Bose–Hubbard model on the kagome lattice at fixed chemical potential: moment bootstrap

Each site of the infinite kagome lattice (corner-sharing triangles) holds any number of bosons, n = b†b. A site has 4 neighbours.
H = −Σ_⟨ij⟩ (b_i†b_j + h.c.) + 6 Σ n_i(n_i − 1) − 11 Σ n_i.
Bound e, the lowest energy per site over all particle numbers.

Bounds and proved ranges are rounded outwards (lower ends down, upper ends up). Gaps come from the rounded bounds.

For a first lower bound, dropping (b_i − b_j)†(b_i − b_j) ≥ 0 from every bond leaves 6n(n − 1) − 15n on each site. For n = 0, 1, 2, … this convex function starts 0, −15, −18, −9, 12, so e ≥ −18.

Trial states give the upper bounds −13.868 from a mean-field product with ⟨n⟩ = 1.60 and |⟨b⟩| = 1.08; −13.961 from a product of clusters of 3 sites.

The bootstrap works with the moments of a large periodic lattice's ground state, which stays a ground state when averaged over the space group, complex conjugation and the global phase. Let 1 be a neighbour of site 0, and average over the choices. Then
e = −11⟨n⟩ + 6⟨b†²b²⟩ − 4⟨b₀†b₁⟩.
Minimizing this under constraints that the ground state obeys gives a lower bound. For any operators O, the matrix ⟨O†O′⟩ is positive (positivity), and ⟨[H, O]⟩ = 0 (stationarity). As no O can lower the energy, the matrix G(O, O′) = ½⟨O†[H, O′] + O′†[H, O]⟩ is positive too (stability). For example,
G(b, b) = 11⟨n⟩ − 12⟨b†²b²⟩ + 4⟨b₀†b₁⟩
G(b†, b†) = −11 + 13⟨n⟩ + 12⟨b†²b²⟩ − 4⟨b₀†b₁⟩
G(n, n) = 4⟨b₀†b₁⟩
G(b², b²) = 10⟨b†²b²⟩ − 24⟨b†³b³⟩ + 8⟨b₀†²b₀b₁⟩
G(b†b², b†b²) = −⟨b†²b²⟩ − 25⟨b†³b³⟩ − 12⟨b†⁴b⁴⟩ + 8⟨b₀†²b₀b₁⟩ + 4⟨b₀†³b₀²b₁⟩
G(b†², b†²) = −20 + 104⟨n⟩ + 134⟨b†²b²⟩ + 24⟨b†³b³⟩ − 16⟨b₀†b₁⟩ − 8⟨b₀†²b₀b₁⟩
G(b, b†b²) = −⟨b†²b²⟩ − 12⟨b†³b³⟩ + 4⟨b₀†²b₀b₁⟩

The first rung is positivity for the operators 1, b₀², b₀³, and b, b† and n on site 0 and its 4 neighbours. Later rungs add stationarity and stability, which grow with the moments in use, and these groups of operators with their adjoints (not counting any that the first rung has):
hops (8 operators): b_i†b_j, n_j on bonds at site 0
far (44 operators): b within three steps
two-step (28 operators): b_i†b_k for two-step paths that contain site 0, other than the hops
cubics (42 operators): b_i, n_i b_i, n_i b_j, b_i†b_j² on the hops' bonds
pairs (17 operators): b_i², b_i b_j there
quartics (25 operators): b_i†²b_i², b_i†²b_i b_j, n_i n_j there
integers: ⟨O†(n₀ − m)(n₀ − m − 1)O′⟩ is positive, for m = 0…3 and O of degree 2 or less
Each dual certificate is checked in interval arithmetic. Its residual is controlled by a priori bounds ⟨b†ᵏbᵏ⟩ ≤ 2.3, 2.9, 2.5, 1.5, … for k = 1, 2, …, which follow from G(bᵏ, bᵏ) ≥ 0.

Each row keeps the earlier constraints. Where there was a choice, the first column shows the gap that each candidate would leave, and the best was taken. Gaps to −13.961 are relative to the size of the best trial state's hopping energy, which is 4.72.
gap if added | added | moments | largest matrix | e ≥ | gap | seconds (other candidates excluded)
– | first rung | 9 | 6 | −18.376 | 94% | 0.02
– | stationarity and stability | 15 | 6 | −18.376 | 94% | 0.02
hops 21%, far 94%, two-step 34%, cubics 29%, pairs 94%, quartics 60%, integers 86% | hops | 58 | 14 | −14.965 | 21% | 0.04
far 21%, two-step 18%, cubics 16%, pairs 17%, quartics 13%, integers 21% | quartics | 154 | 39 | −14.577 | 13% | 0.1
far 13%, two-step 10%, cubics 12%, pairs 13%, integers 12% | two-step | 368 | 67 | −14.447 | 10% | 0.3
far 10%, cubics 9.6%, pairs 10%, integers 10%* | cubics | 509 | 67 | −14.414 | 9.6% | 0.9
far 7.9%, pairs 9.6%, integers 8.2% | far | 848 | 67 | −14.336 | 7.9% | 3
pairs 7.9%, integers 6.9% | integers | 861 | 67 | −14.288 | 6.9% | 3
– | pairs | 861 | 67 | −14.288 | 6.9% | 3
The last rung has 104 stationarity equations. Its gap is 15% without stability, 15%* without quartics, 9.7% without hops, 9.2% without cubics, 8.4% without two-step, 8.2% without far, 7.9% without integers, 7.2% without stationarity and still 6.9% without pairs. An asterisk means that the solver stalled short of the optimum, and the entry is the best that was certified with those constraints or some of them.

Some optimal moments of the first and last rungs follow. They are uncertified, and quantities at an optimum use their unrounded values. Extremizing a moment on the last rung, with the energy held below the best trial state's, proves a range for it. A dash marks a first-rung moment that isn't in e.
moment | first rung | last rung | proved range
⟨n⟩ | 1.75 | 1.62 | 1.46 to 1.76
⟨b†²b²⟩ | 1.31 | 1.40 | 1.05 to 1.73
⟨b₀†b₁⟩ | 1.75 | 1.21 | 1.01 to 1.32
⟨n₀n₁⟩ | – | 2.56 | 2.06 to 3.02
⟨b†³b³⟩ | – | 0.39 | 0.19 to 0.59
At the last optimum, G(b, b†b²)² ≤ G(b, b) G(b†b², b†b²) reads 0.165² ≤ 5.89 × 2.58. The density is strictly between 1 and 2, which excludes a Mott insulator of integer filling. In all, −14.288 ≤ e ≤ −13.961. Fitted to the last rung's moments, the operator A ≈ b₀ + 1.23n₀b₀ − 0.61 Σ_j b_j + 0.18n₀ Σ_j b_j − 0.24 Σ_j n_j b_j has ⟨A†A⟩ = 0.030 before rounding, against 1.6 for its first term alone, so its square is a nearly tight constraint.

With stationarity, stability, hops, quartics and two-step added, at other chemical potentials:
coefficient of Σ n | e ≥ | trial state's e | ⟨n⟩
−5 | −6.31 | −5.93 | 0.84 to 1.27
−8 | −9.94 | −9.55 | 1.09 to 1.54
−14 | −19.72 | −19.18 | 1.62 to 2.06
−17 | −25.75 | −25.18 | 1.88 to 2.31